Smearing bounds for a quantum plasma of two species

Point charges Z fill space on a rigid background of charge density −3/(4πr_s³), with Coulomb forces, in Hartree units. We bound the ground-state energy per particle, ε, at r_s = 0.015, 0.2, 2 and 6.

Species | Fixed share | Z | Mass | Statistics
A | 0.1 | 3 | 1 | Fermi, one flavour
B | 0.9 | 5 | 8 | Fermi, four flavours

Bounds are rounded outwards (lower ones down, upper ones up) unless marked ≈, and each species' trial energy is rounded up. Gaps come from the printed numbers.

Following Lieb and Narnhofer, smear each charge over a radius R, with a share Q(y) of it within yR. By Newton's theorem that lowers the repulsion, and with the self-energies Z²α/R added the electrostatic energy is positive. Here α = (1 + ∫₀¹Q²/y² dy)/2. The background costs ZβR²/(2r_s³) more, with β = ∫₀¹y² dQ. The best R = r_s∛(Zα/β) bounds the potential energy by −cZ^(5/3)/r_s, where c = (3/2)∛(α²β).

(a) The density ∝ (1 + y)(1 − y³)/y has Q = (15/14)y² + (5/7)y³ − (3/7)y⁵ − (5/14)y⁶, so Q²/y² = (225/196)y² + (75/49)y³ + (25/49)y⁴ − (45/49)y⁵ − (135/98)y⁶ − (25/49)y⁷ + (9/49)y⁸ + (15/49)y⁹ + (25/196)y¹⁰. Then 2α = 1 + 75/196 + 75/196 + 5/49 − 15/98 − 135/686 − 25/392 + 1/49 + 3/98 + 25/2156 = 45769/30184, and β = 15/28 + 3/7 − 15/49 − 15/56 = 153/392. So ∛(α/β) = 1.248 and c ≤ 0.9115.

(b) The density ∝ y²(1 + 4y)(1 − y²) has Q = (42/47)y⁵ + (140/47)y⁶ − (30/47)y⁷ − (105/47)y⁸, so Q²/y² = (1764/2209)y⁸ + (11760/2209)y⁹ + (17080/2209)y¹⁰ − (17220/2209)y¹¹ − (28500/2209)y¹² + (6300/2209)y¹³ + (11025/2209)y¹⁴. Then 2α = 1 + 196/2209 + 1176/2209 + 17080/24299 − 1435/2209 − 28500/28717 + 450/2209 + 735/2209 = 384873/315887, and β = 30/47 + 105/47 − 70/141 − 84/47 = 83/141. So ∛(α/β) = 1.011 and c ≤ 0.9035.

(c) The density ∝ (1 + 4y³)(1 − y²)/y² has Q = y − (1/3)y³ + y⁴ − (2/3)y⁶, so Q²/y² = 1 − (2/3)y² + 2y³ + (1/9)y⁴ − 2y⁵ + y⁶ + (4/9)y⁷ − (4/3)y⁸ + (4/9)y¹⁰. Then 2α = 1 + 1 − 2/9 + 1/2 + 1/45 − 1/3 + 1/7 + 1/18 − 4/27 + 4/99 = 21386/10395, and β = 1/3 − 1/5 + 2/3 − 1/2 = 3/10. So ∛(α/β) = 1.508 and c ≤ 1.0233.

The uniform ball has α = β = 3/5 and c = 9/10, the best of these. Here ⟨Z^(5/3)⟩ = 0.1 × 6.2403 + 0.9 × 14.620 = 13.782, which one radius for all would raise to ∛(⟨Z²⟩²⟨Z⟩) = ∛(23.4² × 4.8) = 13.800. Ideal Fermi seas bound the kinetic energy by (0.1 × 0.13280 + 0.9 × 0.028504)/r_s² ≈ 0.038934/r_s². From above, fermions take the best of a Fermi sea, a polarized one and a polarized determinant of Gaussians on a bcc lattice. The species are either mixed but independent, or apart in neutral domains, and the table has each one's energy per particle.

r_s | 0.015 | 0.2 | 2 | 6
ε ≥, uniform balls of one radius | −655.0 | −61.13 | −6.201 | −2.069
ε ≥, (a) | −664.5 | −61.84 | −6.272 | −2.093
ε ≥, (b) | −657.1 | −61.29 | −6.217 | −2.075
ε ≥, (c) | −767.2 | −69.55 | −7.042 | −2.350
ε ≥, uniform balls with R ∝ ∛Z | −653.9 | −61.05 | −6.193 | −2.067
A mixed | 495.0 (sea) | −3.82 (sea) | −0.879 (crystal) | −0.325 (crystal)
B mixed | −231.4 (polarized) | −51.25 (crystal) | −6.003 (crystal) | −2.058 (crystal)
ε ≤, mixed | −158.7 | −46.50 | −5.490 | −1.884
A apart | 3507.6 (sea) | 3.07 (sea) | −1.876 (crystal) | −0.754 (crystal)
B apart | −229.3 (polarized) | −52.22 (crystal) | −6.129 (crystal) | −2.102 (crystal)
ε ≤, apart | 144.4 | −46.69 | −5.703 | −1.967
best gap/(0.9⟨Z^(5/3)⟩/r_s) | 60% | 23% | 7.9% | 4.8%